Temple and Schur bounds for Mn₃Cu₂ as a bow tie

Sites 1, 3, 4 are Mn²⁺ (s = 5/2); sites 2, 5 are Cu²⁺ (s = 1/2). H = Σ J Sᵢ·Sⱼ over 6 bonds (model values, cm⁻¹):
J = 12 on 4–5
J = 11 on 1–2
J = 10 on 1–5, 2–3
J = 1 on 1–3, 1–4
Bound E(S), the lowest energy of total spin S, and find the ground state's spin.

Bounds are rounded outwards (lower ones down, upper ones up), and the squared elements w and the terms of Schur's sum are rounded up. Errors and differences come from the printed numbers.

With S(…) summing spins, H is H₀ = S₁·S₃ + 10 S(1,3)·S₂ + 12 S₄·S₅ plus V = S₁·S₂ + S₁·S₄ + 10 S₁·S₅. If S(1,3), S(1,2,3) and S(4,5) have spins a, b and c, H₀ has Kambe's levels ε = −4.5 a(a+1) + 5 b(b+1) + 6 c(c+1) − 69.5. Piece by piece,
  S₁·S(2,4,5) ≥ −(5/2)×(7/2 + 1) = −11.25
  9 S₁·S₅ ≥ −9×(1/2)×(5/2 + 1) = −15.75
Pairs in several pieces get their full J: 9 + 1 = 10 on 1–5. So V ≥ −11.25 − 15.75 = −27.

By Weyl, a sector's nth level is at least its nth ε − 27; ρ is this bound for n = 2. Its first Kambe state has ⟨H⟩ = η ≥ E, where each bond of V adds J × projection factors × the dot product of the groups it joins. V's squared elements w to other states follow from 6j symbols, and only nonzero ones are listed. Temple gives E ≥ η − Σw/(ρ − η) if η < ρ. The Schur complement gives E ≥ L if L < ρ and Σ w/(ε − 27 − L) ≤ η − L.

S = 13/2, 8 multiplets: (a, b, c) = (5, 9/2, 2) at ε = −44.75, (4, 7/2, 3) at −8.75, (5, 9/2, 3) at −8.75, (4, 9/2, 2) at 0.25, …
  η = −44.75 + 1×(1/2)×(−3) + 1×(6/11)×(7/6)×9 + 10×(6/11)×(−1/6)×9 = −2143/44, between −48.705 and −48.704, and ρ = −35.75.
  To (4, 7/2, 3) at −8.75: w = (1 − 10)²×55/108 = 41.25
  To (5, 9/2, 3) at −8.75: w = (1 − 10)²×675/484 < 113
  To (4, 9/2, 2) at 0.25: w = (33×1 + 14×1 − 2×10)²×1/1584 < 0.4603
  To (5, 11/2, 2) at 10.25: w = (7×1 − 10)²×25/2904 < 0.07748
  To (4, 9/2, 3) at 36.25: w = (1 − 10)²×25/4752 < 0.4262
  To (5, 11/2, 3) at 46.25: w = (1 − 10)²×5/726 < 0.5579
  Temple: E ≥ −48.705 − 155.77188/12.954 ≥ −60.74.
  Schur: L = −56.26 works, as 41.25/20.51 + 113/20.51 + 0.4603/29.51 + 0.07748/39.51 + 0.4262/65.51 + 0.5579/75.51 ≤ 2.012 + 5.51 + 0.016 + 0.002 + 0.007 + 0.008 = 7.555 ≤ 7.555.

S = 11/2, 12 multiplets: (a, b, c) = (4, 7/2, 2) at ε = −44.75, (5, 9/2, 2) at −44.75, (3, 7/2, 2) at −8.75, (4, 7/2, 3) at −8.75, …
  η = −44.75 + 1×(1/2)×(−5/2) + 1×(5/9)×(7/6)×7 + 10×(5/9)×(−1/6)×7 = −863/18, between −47.945 and −47.944. The lowest ε is degenerate, so Weyl's E ≥ −71.75 stands.

S = 9/2, 16 multiplets: (a, b, c) = (4, 7/2, 2) at ε = −44.75, (5, 9/2, 2) at −44.75, (3, 5/2, 2) at −43.75, (2, 5/2, 2) at −16.75, …
  η = −44.75 + 1×(1/2)×(−5/2) + 1×(5/9)×(7/6)×(3/2) + 10×(5/9)×(−1/6)×(3/2) = −557/12, between −46.417 and −46.416. The lowest ε is degenerate, so Weyl's E ≥ −71.75 stands.

S = 7/2, 20 multiplets: (a, b, c) = (4, 7/2, 2) at ε = −44.75, (5, 9/2, 2) at −44.75, (3, 5/2, 2) at −43.75, (2, 3/2, 2) at −41.75, …
  η = −44.75 + 1×(1/2)×(−5/2) + 1×(5/9)×(7/6)×(−3) + 10×(5/9)×(−1/6)×(−3) = −271/6, between −45.167 and −45.166. The lowest ε is degenerate, so Weyl's E ≥ −71.75 stands.

Diagonalization certifies −52.0526 ≤ E(13/2) ≤ −52.0525. Errors from that upper end, relative to η − E ≈ −48.704 + 52.0525 = 3.3485, with Schur and Ritz keeping the lowest Kambe states exactly:
  Weyl: ≥ −71.75 (588%)
  Temple: ≥ −60.74 (259%)
  1 state: ≥ −56.26 (126%), ≤ −48.704 (100%)
  3 states: ≥ −52.065 (0.37%), ≤ −52.037 (0.46%)
  5 states: ≥ −52.0554 (0.087%), ≤ −52.0485 (0.12%)
  7 states: ≥ −52.0529 (0.012%), ≤ −52.0518 (0.021%)
Second-order perturbation theory, −48.704 − 41.25/36 − 113/36 − 0.4603/45 − 0.07748/55 − 0.4262/81 − 0.5579/91 ≈ −53.01, is too low by 29% of η − E.

For other spins Weyl gives E(3/2) ≥ −71.75 from (4, 7/2, 2), E(5/2) ≥ −71.75 from (4, 7/2, 2), E(1/2) ≥ −70.75 from (3, 5/2, 2), E(15/2) ≥ −35.75 from (5, 9/2, 3), and no less for the rest. Schur improves that to E(3/2) ≥ −70.78 and E(1/2) ≥ −68.77. That leaves S = 1/2, 3/2, 5/2, 7/2, 9/2, 11/2 and 13/2 open. With every sector diagonalized, E(13/2) ≤ −52.0525 and any other spin has E ≥ −51.884, so 13/2 is lowest, by at least 0.1685 cm⁻¹.